A stack of six layers of electrons

Fermions with the Coulomb interaction fill parallel planes, each with density 1/(πr_s²) and a neutralizing background in that plane, with no tunnelling. In Hartree units, we bound the ground-state energy per particle, ε, for d = 1.5, 4 and 8.

Layer | Height z | Charge | r_s | Flavours | Principal masses
1 | 0 | −1 | 3 | 2 | 1, 5
2 | d | −1 | 3 | 2 | 0.5, 1
3 | 2d | −1 | 5 | 1 | 1, 4
4 | 4d | −1 | 5 | 6 | 0.5, 1
5 | 5d | −1 | 8 | 2 | 1
6 | 7d | −1 | 3 | 4 | 2, 8

Bounds on ε are rounded outwards (lower ones down, upper ones up). Gaps and the trial's gain come from the printed numbers.

A layer with ν flavours has kinetic energy at least t = 1/(ν m r_s²), and its Fermi sea has the exchange energy −8/(3π√ν r_s), with m the masses' geometric mean and exchange reduced by the ellipse. From above, each layer is independently a sea, a polarized sea or a crystal (a polarized determinant of Gaussians on a triangular lattice). Let x be its share of the particles.

Layer | Share x | t | Exchange | Best state | Kinetic | Potential
1 | 1600/6177 | 0.02485 | −0.192 | polarized | 0.0497 | −0.2719
2 | 1600/6177 | 0.07857 | −0.199 | polarized | 0.1571 | −0.2808
3 | 576/6177 | 0.02000 | −0.165 | crystal | 0.0359 | −0.1887
4 | 576/6177 | 0.00943 | −0.0688 | polarized | 0.0566 | −0.1685
5 | 225/6177 | 0.00781 | −0.0750 | crystal | 0.0224 | −0.1179
6 | 1600/6177 | 0.00694 | −0.137 | crystal | 0.0601 | −0.3247
So Σxt = 0.03161 and ε ≤ −0.186.

From below (Onsager, Lieb–Narnhofer), smear each charge of layer i, and its background, over a ball of radius Rᵢ, and let zᵢⱼ be the layers' distances. By Newton's theorem that can only lower repulsion. The smeared energy is positive, once the self-energies 3x/(5R) are added. A sheet's potential is −2πn|z|, so unsmearing the backgrounds costs xᵢ⟨|zᵢⱼ + h − h′| − zᵢⱼ⟩/r_s,j² for each ordered pair of layers, h and h′ being heights in their balls. Within a layer that's 18xR/(35r_s²). For hollow shells 3/5 and 18/35 become 1/2 and 2/3.

d = 1.5 | 1 | 2 | 3 | 4 | 5 | 6
R | 2.5 | 2.4 | 2.8 | 3.7 | 3.6 | 3.1
R/r_s | 0.83 | 0.80 | 0.56 | 0.74 | 0.45 | 1.0
self-energy | 0.06217 | 0.06476 | 0.01998 | 0.01512 | 0.00607 | 0.05013
own background | 0.03700 | 0.03552 | 0.00537 | 0.00710 | 0.00105 | 0.04588
The overlap 1–2 (2.5 + 2.4 > 1.5) costs 0.01589, 2–3 (2.4 + 2.8 > 1.5) costs 0.00682, 4–5 (3.7 + 3.6 > 1.5) costs 0.00214, 5–6 (3.6 + 3.1 > 3) costs 0.00111 and 3–4 (2.8 + 3.7 > 3) costs 0.00091. The remaining overlaps 1–3, 1–4, 2–4, 3–5 and 4–6 together cost 0.00115. So ε ≥ 0.03161 − 0.21823 − 0.13192 − 0.02802, which certifies −0.347.

d = 4 | 1 | 2 | 3 | 4 | 5 | 6
R | 3.1 | 3 | 4.2 | 5 | 5.6 | 3.2
R/r_s | 1.0 | 1.0 | 0.84 | 1.0 | 0.70 | 1.1
self-energy | 0.05013 | 0.05181 | 0.01332 | 0.01119 | 0.00390 | 0.04857
own background | 0.04588 | 0.04440 | 0.00806 | 0.00959 | 0.00164 | 0.04736
The overlap 2–3 (3 + 4.2 > 4) costs 0.00117, 4–5 (5 + 5.6 > 4) costs 0.00108 and 1–2 (3.1 + 3 > 4) costs 0.00080. The remaining overlaps 3–4 and 5–6 together cost less than 0.00001. So ε ≥ 0.03161 − 0.17892 − 0.15693 − 0.00306, which certifies −0.308.

d = 8 | 1 | 2 | 3 | 4 | 5 | 6
R | 3.2 | 3.2 | 5.4 | 5.3 | 7.5 | 3.2
R/r_s | 1.1 | 1.1 | 1.1 | 1.1 | 0.94 | 1.1
self-energy | 0.04857 | 0.04857 | 0.01036 | 0.01056 | 0.00291 | 0.04857
own background | 0.04736 | 0.04736 | 0.01036 | 0.01017 | 0.00220 | 0.04736
The overlap 4–5 (5.3 + 7.5 > 8) costs 0.00013. The remaining overlap 2–3 costs less than 0.00001. So ε ≥ 0.03161 − 0.16954 − 0.16481 − 0.00014, which certifies −0.303.

ε ≥ | d = 1.5 | d = 4 | d = 8
equal shells | −0.370 (R = 2.2) | −0.326 (R = 2.7) | −0.324 (R = 2.8)
unequal shells | −0.364 | −0.321 | −0.316
unequal balls | −0.347 | −0.308 | −0.303
best gap/0.218, the trial's gain over Σxt | 74% | 56% | 54%